Eight particles with softened gravity: the lowest level of each permutation symmetry

Eight particles of equal mass move in the three-dimensional continuum at zero total momentum, with H = Σpᵢ²/2m + Σv(rᵢⱼ) over 28 pairs and v(r) = −erf(r)/r. Units are ħ = m = 1. Functions of their positions are sorted by Young diagrams, from the symmetric [8] to the antisymmetric [1,1,1,1,1,1,1,1]. Bound the bottom E of the spectrum for each diagram with at most four rows. Which orderings follow?

Bounds and ranges are rounded outwards (lower ends down, upper ends up). Gaps come from the printed numbers.

Pairs. At zero total momentum H is the sum over pairs of ap² + v with a = 2/8 (Hall–Post), so an even pair is above that operator's lowest even level, and an odd pair above its lowest odd one (0 if there is none). These are at least −0.4742 and −0.2276. On average, even pairs outnumber odd ones by the diagram's content, Σ(column − row).
Stars. H is also half the sum, over each choice of a central particle, of the others moving independently around it in ap² + v with a = 1/7 (Lévy-Leblond). They must fill its levels as if each column of the diagram were one kind of fermion. Let Fₙ be the sum of the lowest n states; labels such as 1p count the levels within a partial wave. A column of length n then contributes [(8 − n)Fₙ + nFₙ₋₁]/2. The lowest states are at or above −0.5886 (1s) and −0.3421 (1p ×3).
diagram | content | even, odd pairs | pairs: E ≥
[8] | 28 | 28, 0 | −13.28
[7,1] | 20 | 24, 4 | −12.30
[6,2] | 14 | 21, 7 | −11.56
[6,1,1] | 12 | 20, 8 | −11.31
[5,3] | 10 | 19, 9 | −11.06
[5,2,1] | 7 | 17.5, 10.5 | −10.69
[5,1,1,1] | 4 | 16, 12 | −10.32
[4,4] | 8 | 18, 10 | −10.82
[4,3,1] | 4 | 16, 12 | −10.32
[4,2,2] | 2 | 15, 13 | −10.08
[4,2,1,1] | 0 | 14, 14 | −9.83
[3,3,2] | 0 | 14, 14 | −9.83
[3,3,1,1] | −2 | 13, 15 | −9.58
[3,2,2,1] | −4 | 12, 16 | −9.34
[2,2,2,2] | −8 | 10, 18 | −8.84
Stars beat pairs for none of these; for [2,2,2,2] they give 4 F₄ + 4 F₃ ≥ −11.56.

Upper bounds come from one determinant for each column, a product that has exactly that symmetry because the columns fill nested sets of oscillator orbitals, the lowest being exp(−r²/2s), filled in the order x, y, z, xx, xy, xz, yy, …. With Q quanta, their internal kinetic energy is (Q + 10.5)/2s, and their potential energy is a sum of Talmi integrals Iₖ, the means of v in the densities r²ᵏ exp(−r²/2s). As v is concave in r², any tangent α + λr² lies above it, and that solvable problem bounds E from the same side (envelope theory). The gap to the best lower bound is relative to the size of the lower bound.
diagram | Q | ⟨V⟩ | s | E ≤ | envelope: E ≤ | gap
[8] | 0 | 28I₀ | 0.866 | −13.05 | −11.04 | 1.7%
[7,1] | 1 | 24I₀ + 4I₁ | 0.944 | −11.92 | −9.70 | 3.1%
[6,2] | 2 | (83/4)I₀ + (13/2)I₁ + (3/4)I₂ | 1.03 | −10.87 | −8.49 | 6.0%
[6,1,1] | 2 | 20I₀ + 8I₁ | 1.03 | −10.83 | −8.49 | 4.2%
[5,3] | 3 | (73/4)I₀ + (15/2)I₁ + (9/4)I₂ | 1.13 | −9.92 | −7.42 | 10%
[5,2,1] | 3 | 17I₀ + 10I₁ + I₂ | 1.13 | −9.85 | −7.42 | 7.9%
[5,1,1,1] | 3 | 16I₀ + 12I₁ | 1.13 | −9.79 | −7.42 | 5.1%
[4,4] | 4 | (33/2)I₀ + 7I₁ + (9/2)I₂ | 1.25 | −9.06 | −6.49 | 16%
[4,3,1] | 4 | (59/4)I₀ + (21/2)I₁ + (11/4)I₂ | 1.24 | −8.95 | −6.49 | 13%
[4,2,2] | 4 | 14I₀ + 12I₁ + 2I₂ | 1.24 | −8.91 | −6.49 | 12%
[4,2,1,1] | 4 | (53/4)I₀ + (27/2)I₁ + (5/4)I₂ | 1.24 | −8.86 | −6.49 | 9.9%
[3,3,2] | 5 | 12I₀ + 12I₁ + 4I₂ | 1.37 | −8.08 | −5.70 | 18%
[3,3,1,1] | 5 | (45/4)I₀ + (27/2)I₁ + (13/4)I₂ | 1.37 | −8.03 | −5.70 | 16%
[3,2,2,1] | 5 | (21/2)I₀ + 15I₁ + (5/2)I₂ | 1.36 | −7.98 | −5.70 | 15%
[2,2,2,2] | 6 | (31/4)I₀ + (33/2)I₁ + (15/4)I₂ | 1.51 | −7.15 | −5.03 | 19%

What follows. The bounds order 64 of the 105 pairs of diagrams, through chains of these steps: [8] is below [7,1]; [7,1] is below [6,2], [6,1,1] and [5,3]; [6,2] and [6,1,1] are below [5,2,1], [5,1,1,1], [4,4], [4,3,1] and [4,2,2]; [5,3] and [5,2,1] are below [4,2,1,1], [3,3,2], [3,3,1,1] and [3,2,2,1]; [5,1,1,1] is below [3,3,1,1], [3,2,2,1] and [2,2,2,2]; [4,4], [4,3,1], [4,2,2] and [4,2,1,1] are below [2,2,2,2]. Among them is [6,1,1] < [4,4], where neither diagram comes from the other by moving boxes downwards. The step from [8] to [7,1] costs between 0.75 and 1.36.